Quantum bond vibrations in a C₂₁H₁₇ skeleton with two six-membered rings and one seven-membered ring

In a Su–Schrieffer–Heeger model without Coulomb terms, 21 π electrons in all, each of spin ½, move on 21 carbon atoms, bonded along 1–2–3–4–5–6–7–8–9–10–11–12–13–14–15–16–17–18–19–20–21–16, 5–15, 8–14. The one-electron matrix h has −t on each of the 23 bonds, and each t is the coordinate of its own untruncated oscillator, with the potential (t − 1)²/κ and the quantum ω. In units of an unstrained bond's hopping, κ = 0.4 and ω = 0.2. Enclose the ground energy E, counted from the free oscillators' zero-point energy.

Bounds are rounded outwards (lower ones down, upper ones up), and both terms of a bond's energy are rounded so as to lower it. The tables' gaps come from the printed numbers.

At t = 1, det(x + h) = (x − 1)(x + 1)(x³ + x² − 2x − 1)(x¹⁶ − x¹⁵ − 19x¹⁴ + 18x¹³ + 144x¹² − 127x¹¹ − 562x¹⁰ + 450x⁹ + 1214x⁸ − 850x⁷ − 1447x⁶ + 835x⁵ + 887x⁴ − 380x³ − 234x² + 59x + 16). The occupied Hückel levels are −2.452, −2.054, −1.878, −1.586, −1.474, −1.247, −1.136, −1.000, −0.773, −0.439, 0.188, the last singly, which before rounding give −27.886. A Lewis structure that doubles 2–3, 4–5, 6–7, 8–9, 10–11, 12–13, 14–15, 16–21, 17–18, 19–20, at t = 1.4, gives E ≤ −10·2.4 = −24.

At any geometry the electrons' energy is at least −tr|X|, with X = h − μ, and tr|X| ≤ tr(A + XA⁻¹X)/2 for every matrix A > 0. That is quadratic in the t's, so H lies above a set of softened harmonic oscillators. For μ = 0 and a diagonal A, each atom adds −A/2. A bond gains −ct², with c the mean of 1/A on its two atoms, and its ground energy is −c/(1 − κc) + (ω/2)(√(1 − κc) − 1).
A = 1.9, as in McClelland's bound, gives E ≥ −21·0.95 − 23(0.6667 + 0.0112) = −35.5417. Better, take A = 1.4 on the one atom with one bond, 1.8 on the 15 atoms with two bonds and 2.2 on the five atoms with three bonds:
one bond of type 1–2: c = 40/63, 1 − κc = 47/63, energy −0.8511 − 0.0137
eleven bonds of type 2–2: c = 5/9, 1 − κc = 7/9, energy −0.7143 − 0.0119
seven bonds of type 2–3: c = 50/99, 1 − κc = 79/99, energy −0.633 − 0.0107
four bonds of type 3–3: c = 5/11, 1 − κc = 9/11, energy −0.5556 − 0.0096
So E ≥ −(1·1.4 + 15·1.8 + 5·2.2)/2 − 1·0.8648 − 11·0.7262 − 7·0.6437 − 4·0.5652 = −35.3197.

From above, relaxing the bonds to t = 1 + κp, with p the bond order, moves the levels to −2.99, −2.56, −2.34, −2.00, −1.83, −1.54, −1.42, −1.27, −1.00, −0.61, 0.23, at an elastic cost of 3.499. From the unrounded levels, that determinant gives E ≤ −31.371, and mixing in states with one phonon and one electron–hole pair gives E ≤ −31.469 (40 ms). The tables give upper minus lower bound relative to the upper bound's gain over Hückel, here 3.583. The choice A = |X|, with μ at the Fermi level, makes the inequality exact at one geometry, but here μ lies on the half-filled level, so |X| is singular. The first two rows are worked above, and the last bound is a separate certificate with a full matrix A.
A | E ≥ | gap
a number | −35.5417 | 114%
by number of bonds | −35.3197 | 107%
optimized (50 ms) | −31.957 | 14%

The optimized A leaves frequencies of 0.61 to 0.90 times ω. Against the determinant it loses 0.586, 23% of that in the potential's minimum and 77% in zero-point energy, while the phonon admixture gains 0.098. Uncertified:
bonds | relaxed t | mean t in the lower bound
1–2 | 1.36 | 1.35
2–3, 4–5 | 1.18 | 1.18
3–4 | 1.32 | 1.31
5–6 | 1.24 | 1.23
5–15 | 1.21 | 1.21
6–7 | 1.28 | 1.28
7–8, 14–15 | 1.23 | 1.22
8–9 | 1.20 | 1.20
8–14 | 1.20 | 1.19
9–10, 17–18, 20–21 | 1.27 | 1.27
10–11 | 1.25 | 1.24
11–12, 16–17, 16–21 | 1.24 | 1.24
12–13 | 1.29 | 1.27
13–14 | 1.19 | 1.20
15–16 | 1.16 | 1.16
18–19, 19–20 | 1.26 | 1.26

one change | range of relaxed t | E ≥, optimized A | E ≤ | gap
ω = 0.03 | as above | −31.528 | −31.387 | 4.0%
ω = 0.3 | as above | −32.173 | −31.509 | 18%
ω = 0.5 | as above | −32.575 | −31.580 | 27%
ω = 1 | as above | −33.489 | −31.717 | 46%
κ = 0.1 | 1.04 to 1.09 | −28.963 | −28.783 | 20%
κ = 0.2 | 1.08 to 1.17 | −29.974 | −29.680 | 16%
κ = 0.3 | 1.12 to 1.26 | −30.970 | −30.574 | 15%
κ = 1.2 | 1.40 to 2.12 | −39.728 | −38.630 | 10%
κ = 1.5 | 1.47 to 2.42 | −42.632 | −41.327 | 9.7%